Heisenberg wheel of seven spins with a staggered mode

With Pauli matrices X, Y, Z, and no cut-off on the quanta, whose energy is the unit,
H = h + a†a + gV(a + a†), g = 0.2,
h = 0.25(Z₁ + Z₂ + Z₃ + Z₄ + Z₅ + Z₆ + Z₇) + 0.5(X₁X₂ + Y₁Y₂ + Z₁Z₂ + X₁X₃ + Y₁Y₃ + Z₁Z₃ + X₁X₄ + Y₁Y₄ + Z₁Z₄ + X₁X₅ + Y₁Y₅ + Z₁Z₅ + X₁X₆ + Y₁Y₆ + Z₁Z₆ + X₁X₇ + Y₁Y₇ + Z₁Z₇ + X₂X₃ + Y₂Y₃ + Z₂Z₃ + X₂X₇ + Y₂Y₇ + Z₂Z₇ + X₃X₄ + Y₃Y₄ + Z₃Z₄ + X₄X₅ + Y₄Y₅ + Z₄Z₅ + X₅X₆ + Y₅Y₆ + Z₅Z₆ + X₆X₇ + Y₆Y₇ + Z₆Z₇),
V = Z₁ − Z₂ − Z₃ − Z₄ − Z₅ − Z₆ − Z₇.
Enclose the lowest energy E.

Bounds are rounded outwards (lower ones down, upper ones up). Gaps come from the printed numbers.

h has the lowest level −6.486. With |A|² = A†A, dropping |a + gV|² leaves h − 0.04V² ≥ −6.747, where
V² = 7 − 2(Z₁Z₂ + Z₁Z₃ + Z₁Z₄ + Z₁Z₅ + Z₁Z₆ + Z₁Z₇ − Z₂Z₃ − Z₂Z₄ − Z₂Z₅ − Z₂Z₆ − Z₂Z₇ − Z₃Z₄ − Z₃Z₅ − Z₃Z₆ − Z₃Z₇ − Z₄Z₅ − Z₄Z₆ − Z₄Z₇ − Z₅Z₆ − Z₅Z₇ − Z₆Z₇).
The bound ignores the commutators
C = [h, V] = 2i(X₁Y₂ − Y₁X₂ + X₁Y₃ − Y₁X₃ + X₁Y₄ − Y₁X₄ + X₁Y₅ − Y₁X₅ + X₁Y₆ − Y₁X₆ + X₁Y₇ − Y₁X₇),
D = [V, C] = −8(X₁X₂ + Y₁Y₂ + X₁X₃ + Y₁Y₃ + X₁X₄ + Y₁Y₄ + X₁X₅ + Y₁Y₅ + X₁X₆ + Y₁Y₆ + X₁X₇ + Y₁Y₇),
C†C = 48 − 8(Z₁Z₂ + Z₁Z₃ + Z₁Z₄ + Z₁Z₅ + Z₁Z₆ + Z₁Z₇ − X₂X₃ − Y₂Y₃ − X₂X₄ − Y₂Y₄ − X₂X₅ − Y₂Y₅ − X₂X₆ − Y₂Y₆ − X₂X₇ − Y₂Y₇ − X₃X₄ − Y₃Y₄ − X₃X₅ − Y₃Y₅ − X₃X₆ − Y₃Y₆ − X₃X₇ − Y₃Y₇ − X₄X₅ − Y₄Y₅ − X₄X₆ − Y₄Y₆ − X₄X₇ − Y₄Y₇ − X₅X₆ − Y₅Y₆ − X₅X₇ − Y₅Y₇ − X₆X₇ − Y₆Y₇).

Eigenstates have ⟨[H, Va]⟩ = ⟨(C − V)a − gV²⟩ = 0. Adding cg times this and its adjoint turns the square into |a + g(1 − c)V − gcC|², and leaves h − g²[(1 + c²)V² − c(1 − c)D + c²C†C]. Its lowest level, a lower bound on E for any c, is at least −6.712 at c = 0.05, −6.689 at 0.1, −6.678 at 0.15, −6.679 at 0.2 and −6.692 at 0.25 (near the best of eleven values tried, 60 ms in all). For c = 0.15 the operator is
h − 0.0409V² + 0.0051D − 0.0009C†C.

The adiabatic bound works with the coordinate q = (a + a†)/2 instead. The zero-point energy of an oscillator of frequency κ gives a†a ≥ (1 − κ²)q² − (1 − κ)/2, and what is left can be minimized at each q. The lowest level of h + 0.4qV is concave in q, so it lies above its chords, and its slope is at most 2.8 in size. At q = −1.6, −1.4, …, 1.6 it is at least −7.9, −7.697, −7.499, −7.308, −7.123, −6.947, −6.781, −6.627, −6.487, −6.361, −6.281, −6.447, −6.623, −6.808, −6.999, −7.197, −7.4. With κ = 0.6 the worst piece is −6.419 + 0.88q + 0.64q² − 0.2, at q ≈ −0.688, so E ≥ −6.922. A finer and wider grid gives −6.921 at κ = 0.6, and a coherent state at q = −0.4 gives E ≤ −6.620.

Ritz gives −6.622 with 1 quantum, −6.6468 with 2 and −6.650335 with 4. From below, E ≥ x if every 128×128 pivot Fₙ = h + n − x − (n + 1)g²VFₙ₊₁⁻¹V is positive, where a completed square shows Fₙ ≥ n/2 for large n. With that and Ritz at 19 quanta, E is in [−6.6503580, −6.6503579] (0.3 s). Relative to the shift from h's level (≈ 0.164) the gaps are 59% (square), 17% (commutator) and 165% (adiabatic).

uncertified means | h | V² | D | C†C
lowest level at c = 0 | −6.48 | 6.69 | 20.50 | 32.00
at c = 0.15 | −6.47 | 6.82 | 20.15 | 32.00
Ritz state, with ⟨a†a⟩ ≈ 0.16 | −6.44 | 6.89 | 19.56 | 32.00

As g varies, with the lower bounds on the left:
g | square | commutator (c) | adiabatic (κ) | E | coherent state
0.05 | −6.502 | −6.498 (0.2) | −6.575 (0.92) | [−6.496, −6.495] | −6.493
0.1 | −6.550 | −6.532 (0.2) | −6.675 (0.8) | [−6.524, −6.523] | −6.515
0.15 | −6.631 | −6.591 (0.15) | −6.788 (0.7) | [−6.575, −6.574] | −6.555
0.2 | −6.747 | −6.678 (0.15) | −6.921 (0.6) | [−6.651, −6.650] | −6.620
0.3 | −7.092 | −6.956 (0.15) | −7.264 (0.35) | [−6.909, −6.908] | −6.864
0.4 | −9.595 | −9.541 (0.05) | −10.004 (0.05) | [−9.515, −9.514] | −9.507